An organic radical with 22 nuclei, in a field

An electron spin 1/2 has H = 1000 Sᶻ + Σ A S·I (model values, MHz) with 4 × ¹⁹F (I = 1/2, A = 60), 6 × ¹⁹F (I = 1/2, A = 24), 2 × ¹⁴N (I = 1, A = 20), 3 × ¹H (I = 1/2, A = 15), 3 × ¹⁹F (I = 1/2, A = −8) and 4 × ¹³C (I = 1/2, A = −30). Bound the lowest energy E at M = Sᶻ + Σ Iᶻ = −9/2, −1/2 and 7/2.

Bounds are rounded outwards (lower ones down, upper ones up), and the pieces' minima and the coefficients in Hψ/ψ are rounded down. Gains and percentages come from the printed bounds.

A star of bonds has no sign problem, so by Perron–Frobenius each group's total spin K is maximal in the lowest state, K = (2, 3, 2, 3/2, 3/2, 2). Give each a piece A S·K + βSᶻ − μm, with m = Sᶻ + Kᶻ. These sum to H − μM if Σβ = 1000 + 5μ, and then E ≥ μM + the sum of their minima. Their lower Breit–Rabi levels are −A/4 − μm − ½√(A²(K+½)² + 2Aβm + β²), or AK/2 ± β/2 − μm in the stretched states m = ±(K+½). With μ = 0, β = (496, 226, 165, 113, 0, 0) gives E ≥ −314.081 − 151.990 − 104.531 − 69.056 − 6.000 − 30.000 = −675.658 at every M.

Barta's bound is E ≥ min Hψ/ψ for any ψ > 0, with the off-diagonal elements made negative. View a group as 2K qubits with n up, and take ψ = Π zⁿ. To the diagonal energy, flip-flops add −Σ|A|z(2K − n)/2 with the electron up, and −Σ|A|n/(2z) with it down.

M = −9/2. The basis state Sᶻ = −1/2, Kᶻ = (2, 1, −2, −3/2, −3/2, −2) gives E ≤ −(1000 + 60×2 + 24×1 − 20×2 − 15×3/2 + 8×3/2 + 30×2)/2 = −576.75. With μ = −12.5 the minima are:
  A = 60, β = 411.1, at m = 3/2: −15 + 18.75 − ½√(150² + 73998 + 411.1²) ≥ −253.885
  A = 24, β = 356.5, at m = −1/2: −6 − 6.25 − ½√(84² − 8556 + 356.5²) ≥ −189.445
  A = 20, β = 187.5, at m = −5/2 (stretched): 20 − 93.75 − 31.25 ≥ −105.000
  A = 15, β = 43.7, at m = −1: −3.75 − 12.5 − ½√(30² − 1311 + 43.7²) ≥ −35.607
  A = −8, β = −21.6, at m = −1: 2 − 12.5 − ½√(16² − 345.6 + 21.6²) ≥ −20.208
  A = −30, β = −39.7, at m = −5/2 (stretched): −30 + 19.85 − 31.25 ≥ −41.400
So E ≥ −253.885 − 189.445 − 105.000 − 35.607 − 20.208 − 41.400 + 56.25 = −589.295. With z = (4.9, 3.6, 1.9, 0.96, 1, 1), Hψ/ψ is at least:
  electron up, Σn = 7: −608.05 + 177n₁ + 55.2n₂ + 29n₃ + 14.7n₄, least at (0, 0, 0, 0, 3, 4): −608.05
  electron down, Σn = 8: −408.75 − 36.123n₁ − 15.334n₂ − 15.264n₃ − 15.313n₄, least at (4, 4, 0, 0, 0, 0): −614.578
So E ≥ −614.578 by Barta. Diagonalizing 1478 states certifies [−582.503, −582.502], with ⟨Kᶻ⟩ ≈ (1.96, 0.73, −1.73, −1.47, −1.50, −1.99).

M = −1/2. The basis state Sᶻ = −1/2, Kᶻ = (2, 3, 0, −3/2, −3/2, −2) gives E ≤ −(1000 + 60×2 + 24×3 − 15×3/2 + 8×3/2 + 30×2)/2 = −620.75. With μ = −9.8 the minima are:
  A = 60, β = 441, at m = 3/2: −15 + 14.7 − ½√(150² + 79380 + 441²) ≥ −272.496
  A = 24, β = 248, at m = 3/2: −6 + 14.7 − ½√(84² + 17856 + 248²) ≥ −138.283
  A = 20, β = 227, at m = −1/2: −5 − 4.9 − ½√(50² − 4540 + 227²) ≥ −121.131
  A = 15, β = 86, at m = −1: −3.75 − 9.8 − ½√(30² − 2580 + 86²) ≥ −51.353
  A = −8, β = −18, at m = −2 (stretched): −6 + 9 − 19.6 ≥ −16.600
  A = −30, β = −33, at m = −5/2 (stretched): −30 + 16.5 − 24.5 ≥ −38.000
So E ≥ −272.496 − 138.283 − 121.131 − 51.353 − 16.600 − 38.000 + 4.9 = −632.963. With z = (4.78, 4.78, 3.9, 1.48, 1, 1), Hψ/ψ is at least:
  electron up, Σn = 11: −770.31 + 173.4n₁ + 69.36n₂ + 49n₃ + 18.6n₄, least at (0, 0, 1, 3, 3, 4): −665.51
  electron down, Σn = 12: −408.75 − 36.277n₁ − 14.511n₂ − 12.565n₃ − 12.568n₄, least at (4, 6, 0, 2, 0, 0): −666.06
So E ≥ −666.06 by Barta. Diagonalizing 3000 states certifies [−625.534, −625.533], with ⟨Kᶻ⟩ ≈ (1.98, 2.78, 0.18, −1.45, −1.50, −2.00).

M = 7/2. The basis state Sᶻ = −1/2, Kᶻ = (2, 3, 2, 1/2, −3/2, −2) gives E ≤ −(1000 + 60×2 + 24×3 + 20×2 + 15×1/2 + 8×3/2 + 30×2)/2 = −655.75. With μ = −7 the minima are:
  A = 60, β = 483, at m = 3/2: −15 + 10.5 − ½√(150² + 86940 + 483²) ≥ −297.216
  A = 24, β = 220.8, at m = 5/2: −6 + 17.5 − ½√(84² + 26496 + 220.8²) ≥ −131.944
  A = 20, β = 160, at m = 3/2: −5 + 10.5 − ½√(50² + 9600 + 160²) ≥ −91.583
  A = 15, β = 141.9, at m = 0: −3.75 − ½√(30² + 141.9²) ≥ −76.269
  A = −8, β = −14.6, at m = −2 (stretched): −6 + 7.3 − 14 ≥ −12.700
  A = −30, β = −26.1, at m = −3/2: 7.5 − 10.5 − ½√(75² − 2349 + 26.1²) ≥ −34.454
So E ≥ −297.216 − 131.944 − 91.583 − 76.269 − 12.700 − 34.454 − 24.5 = −668.666. With z = (5.46, 7.48, 9.17, 12.6, 1, 1), Hψ/ψ is at least:
  electron up, Σn = 15: −1507.31 + 193.8n₁ + 101.76n₂ + 101.7n₃ + 102n₄, least at (0, 4, 4, 0, 3, 4): −693.47
  electron down, Σn = 16: −408.75 − 35.495n₁ − 13.605n₂ − 11.091n₃ − 8.096n₄, least at (4, 6, 4, 2, 0, 0): −692.916
So E ≥ −693.47 by Barta. Diagonalizing 1973 states certifies [−659.8629, −659.8628], with ⟨Kᶻ⟩ ≈ (1.99, 2.99, 1.99, 0.52, −1.50, −2.00).

Each bound's distance from the upper end of E's enclosure, relative to that end's gain below the basis state. The last two bounds optimize a log ψ that is quadratic in the n's:
M | gain | pieces | Barta | quadratic, lower | quadratic, upper
−9/2 | 5.752 | 118% | 558% | −584.67 (38%) | −582.453 (0.85%)
−1/2 | 4.783 | 155% | 847% | −627.28 (37%) | −625.503 (0.63%)
7/2 | 4.1128 | 214% | 817% | −660.85 (24%) | −659.8604 (0.058%)